Testing six moments of three qubits

X, Y, Z are Pauli matrices. Does any state have these means?
  (a) ⟨X₁X₂⟩ = 0.4, ⟨X₂Z₃⟩ = 0.2, ⟨Y₂Y₃⟩ = −0.9, ⟨Z₁X₃⟩ = −0.1, ⟨Z₁Z₂⟩ = −0.3, ⟨Z₂X₃⟩ = 0.2
  (b) ⟨X₁X₂⟩ = 0.7, ⟨X₂Z₃⟩ = −0.5, ⟨Y₂Y₃⟩ = −0.4, ⟨Z₁X₃⟩ = −0.7, ⟨Z₁Z₂⟩ = 0.5, ⟨Z₂X₃⟩ = −0.3
  (c) ⟨X₁X₂⟩ = 0, ⟨X₂Z₃⟩ = −0.3, ⟨Y₂Y₃⟩ = 0.1, ⟨Z₁X₃⟩ = 0.1, ⟨Z₁Z₂⟩ = 0.4, ⟨Z₂X₃⟩ = 0.5
  (d) ⟨X₁X₂⟩ = 0.5, ⟨X₂Z₃⟩ = 0, ⟨Y₂Y₃⟩ = −0.6, ⟨Z₁X₃⟩ = 0.8, ⟨Z₁Z₂⟩ = −0.2, ⟨Z₂X₃⟩ = −0.1

(a) For A = x₁ + x₂·X₁X₂ + x₃·Z₁X₃ + x₄·Z₂X₃ + x₅·Y₂Y₃ with real x, every state has ⟨A†A⟩ = xᵀMx ≥ 0. Here Mᵢⱼ is the real part of ⟨Oᵢ†Oⱼ⟩, for the operators O in A:
  M₁₁ = 1; M₁₂ = ⟨X₁X₂⟩; M₁₃ = ⟨Z₁X₃⟩; M₁₄ = ⟨Z₂X₃⟩; M₁₅ = ⟨Y₂Y₃⟩
  M₂₂ = 1; M₂₃ = 0; M₂₄ = 0; M₂₅ = 0
  M₃₃ = 1; M₃₄ = ⟨Z₁Z₂⟩; M₃₅ = 0
  M₄₄ = 1; M₄₅ = ⟨X₂Z₃⟩
  M₅₅ = 1
With the given numbers, M = [[1, 0.4, −0.1, 0.2, −0.9], [0.4, 1, 0, 0, 0], [−0.1, 0, 1, −0.3, 0], [0.2, 0, −0.3, 1, 0.2], [−0.9, 0, 0, 0.2, 1]]. No principal 2 × 2 minor is negative. Completing squares,
  10xᵀMx = (2/5)(2x₁ + 5x₂)² + (1/10)(−x₁ + 10x₃ − 3x₄)² + (1/10)(−9x₁ + 2x₄ + 10x₅)² + (1/20)(2x₁ + 35x₄)² − (1051/20)x₄².

The squared forms are independent, so a negative coefficient makes xᵀMx negative for some x, and no state has these means. For example, A = 2 − X₁X₂ − Z₂X₃ + 2Y₂Y₃ demands 10 − 4⟨X₁X₂⟩ − 4⟨Z₂X₃⟩ + 8⟨Y₂Y₃⟩ − 4⟨X₂Z₃⟩ ≥ 0, but 10 − 4·0.4 − 4·0.2 + 8·(−0.9) − 4·0.2 = −0.4.

(b) With the given numbers, M = [[1, 0.7, −0.7, −0.3, −0.4], [0.7, 1, 0, 0, 0], [−0.7, 0, 1, 0.5, 0], [−0.3, 0, 0.5, 1, −0.5], [−0.4, 0, 0, −0.5, 1]]. Completing squares,
  10xᵀMx = (1/10)(7x₁ + 10x₂)² + (1/10)(−7x₁ + 10x₃ + 5x₄)² + (1/20)(2x₁ + 5x₄ − 40x₅)² + (1/4)(5x₄ + 4x₅)² − 74x₅².

No state has these means: A = 2 − X₁X₂ + Z₁X₃ + Y₂Y₃ demands 7 − 4⟨X₁X₂⟩ + 4⟨Z₁X₃⟩ + 4⟨Y₂Y₃⟩ ≥ 0, but 7 − 4·0.7 + 4·(−0.7) + 4·(−0.4) = −0.2.

(c) With the given numbers, M = [[1, 0, 0.1, 0.5, 0.1], [0, 1, 0, 0, 0], [0.1, 0, 1, 0.4, 0], [0.5, 0, 0.4, 1, −0.3], [0.1, 0, 0, −0.3, 1]]. Completing squares,
  10xᵀMx = 10x₂² + (1/10)(x₁ + 10x₃ + 4x₄)² + (1/10)(x₁ − 3x₄ + 10x₅)² + (49/20)(2x₁ + x₄)² + (101/20)x₄².

No square has a negative coefficient, which proves nothing by itself. But the means are those of 2|↑↑↓⟩ − |↑↓↑⟩ + 2|↑↓↓⟩ − |↓↑↓⟩ − 3|↓↓↑⟩ + |↓↓↓⟩ (with Z = 1 on ↑), of squared norm 20.

(d) With the given numbers, M = [[1, 0.5, 0.8, −0.1, −0.6], [0.5, 1, 0, 0, 0], [0.8, 0, 1, −0.2, 0], [−0.1, 0, −0.2, 1, 0], [−0.6, 0, 0, 0, 1]]. Completing squares,
  10xᵀMx = (5/2)(x₁ + 2x₂)² + (2/5)(−3x₁ + 5x₅)² + (2/5)(4x₁ + 5x₃ − x₄)² + (3/80)(x₁ + 16x₄)² − (203/80)x₁².

No state has these means: A = 2 − X₁X₂ − Z₁X₃ + Y₂Y₃ demands 7 − 4⟨X₁X₂⟩ − 4⟨Z₁X₃⟩ + 4⟨Y₂Y₃⟩ ≥ 0, but 7 − 4·0.5 − 4·0.8 + 4·(−0.6) = −0.6.